Lehmann's bounds on two ¹Σ⁺ levels of OB¹¹⁺ at R = 0.5 bohr

Two electrons move in the continuum around fixed nuclei: O and B are a distance R apart, where R = 0.5. In atomic units Ĥ = h₁ + h₂ + 1/r₁₂, with h = −∇²/2 − 8/r_O − 5/r_B. Energies omit the nuclear repulsion, 40/0.5 = 80. The point group is C∞v, of whose rotations about the z axis only multiples of 45° are used to sort the states. In the sector ¹Σ⁺ (totally symmetric), the levels are E₀ ≤ E₁ ≤ …, with each multiplet counted once. Enclose the lowest few together.

Energy bounds are rounded outwards (lower ones and ρ down, upper ones up), and certified gaps are rounded up. The height above E₀ and its percentage come from the printed bounds.

The states of h below −6.6 are counted by the eigenvalues above 1 of its Birman–Schwinger kernel. Expanding that in 1300 Sturmians, with a bound on the rest, shows that eigenvalue number 15 is at most 0.959, so there are only 14: 6×σ + 3×π + δ. Gaussian orbitals |i⟩ approximate those, and 3×σ + 2×π more allow for correlation. Bounds on their residuals prove h ≥ Σ eᵢ|i⟩⟨i| − 6.6(1 − P), where P projects on all 21. These are the main ones used below, with their radius about the centre of charge, their mean inverse distance from each kind of centre (which shows where they sit) and their e:

orbital | √⟨r²⟩ | ⟨1/r_O⟩ | ⟨1/r_B⟩ | e
1σ | 0.276 | 7.79 | 2.21 | −42.362
2σ | 0.406 | 2.61 | 5.34 | −26.507
3σ | 0.752 | 2.19 | 1.31 | −13.869
4σ | 0.70 | 1.96 | 2.07 | −11.094
5σ | 0.98 | 1.29 | 1.70 | −10.221
6σ | 1.5 | 1.08 | 0.78 | −6.982

Without repulsion a configuration has its bare energy, the sum of its e. A state with an electron outside P is only known to lie above −42.362 − 6.6 = −48.962, a ceiling on every bound from these orbitals. Bazley's projection restores part of the repulsion: by Cauchy–Schwarz, 1/r₁₂ is at least the operator that is (Q r₁₂ Q)⁻¹ on a set Q of configurations and 0 elsewhere, so that replacement lowers every level.

Alone in Q, a configuration is lifted by 1/⟨r₁₂⟩, which is less than its true ⟨1/r₁₂⟩, while the others stay at their bare energies. The lowest few are:

sector | configuration | bare | ⟨r₁₂⟩ | bare + 1/⟨r₁₂⟩ | ⟨1/r₁₂⟩
¹Σ⁺ | (1σ)² | −42.362 − 42.362 = −84.724 | 0.2842 | −81.21 | 4.84
¹Σ⁺ | 1σ 2σ | −42.362 − 26.507 = −68.869 | 0.4940 | −66.84 | 2.73
¹Σ⁺ | 1σ 3σ | −42.362 − 13.869 = −56.231 | 0.6700 | −54.74 | 2.08
¹Σ⁺ | 1σ 4σ | −42.362 − 11.094 = −53.456 | 0.7016 | −52.03 | 1.96
¹Σ⁺ | (2σ)² | −26.507 − 26.507 = −53.014 | 0.4165 | −50.61 | 3.35
¹Σ⁺ | 1σ 5σ | −42.362 − 10.221 = −52.583 | 1.009 | −51.59 | 1.27
¹Σ⁺ | 1σ 6σ | −42.362 − 6.982 = −49.344 | 1.347 | −48.60 | 1.04

That projection supplies a ρ ≤ Eₙ. Take the lowest n Ritz functions ψ of K correlated Gaussians, with upper bounds λ and residuals r = (Ĥ − λ)ψ. If their matrix of (Ĥ − x)(Ĥ − ρ) has k negative eigenvalues, then at least k levels lie between x and ρ, so Eₙ₋ₖ > x. That is Lehmann's bound. Even with half its kinetic energy, h is certified to stay above −78. So with T the electrons' kinetic energy and any s > 0, Ĥ + c ≥ (T + s)/2 for c = 156 + s/2. Dividing the product by Ĥ + c gives a weighted bound, in which (ρ + c)μ takes the place of ‖r‖² when x is near λ, for a certified μ ≥ 2⟨r|(T + s)⁻¹|r⟩. For comparison, "one by one" estimates the gap from applying that to single functions from the top down, each taking as its ρ the better of the result for the level above and Bazley's bound on it.

¹Σ⁺ has 9·10/2 (σ⊗σ) + 5·6/2 (π⊗π) + 1·2/2 (δ⊗δ) = 61 configurations. With Q made from the lowest orbitals:

orbitals | size of Q | E₀ ≥ | E₁ ≥ | E₂ ≥
1 | 1 | −81.205 | −68.869 | −56.231
2 | 3 | −81.079 | −66.716 | −56.231
4 | 4 | −81.065 | −66.714 | −56.231
5 | 7 | −80.988 | −66.703 | −54.675
7 | 16 | −80.957 | −66.617 | −54.655
14 | 28 | −80.929 | −66.610 | −54.585
17 | 39 | −80.867 | −66.518 | −54.574
21 | 61 | −80.514 | −66.356 | −54.364

Take n = 2, ρ = −54.37, s = 50 and c = 181. In brackets is each Ritz value's gap to its weighted lower bound, with both rounded outwards:

K | λ₀ | λ₁ | seconds
8 | −79.589 (4.508) | −65.512 (11.405) | 0.4
16 | −79.972 (0.842) | −66.010 (2.910) | 0.8
32 | −80.035 (0.151) | −66.141 (0.631) | 1.6
64 | −80.046 (0.016) | −66.165 (0.058) | 4.0
128 | −80.0479 (0.0013) | −66.1672 (0.0047) | 12
256 | −80.04804 (0.00013) | −66.16736 (0.00049) | 43

At K = 256, the certified gaps compare with the estimates from the matrix's diagonal alone:

level | ‖r‖²/(ρ − λ) | unweighted gap | μ(ρ + c)/(ρ − λ) | weighted gap | one by one
E₀ | 22.0/25.67804 ≈ 0.86 | 0.86 | 2.37×10⁻⁵·126.63/25.67804 ≈ 0.00012 | 0.00013 | 0.00020
E₁ | 20.2/11.79736 ≈ 1.7 | 1.8 | 4.42×10⁻⁵·126.63/11.79736 ≈ 0.00047 | 0.00049 | 0.00047

level | leading configurations (uncertified) | best enclosure | height above E₀
E₀ | (1σ)² 99% | [−80.04817, −80.04804] | —
E₁ | 1σ 2σ 99% | [−66.16785, −66.16736] | [13.88019, 13.88081] (±0.0022%)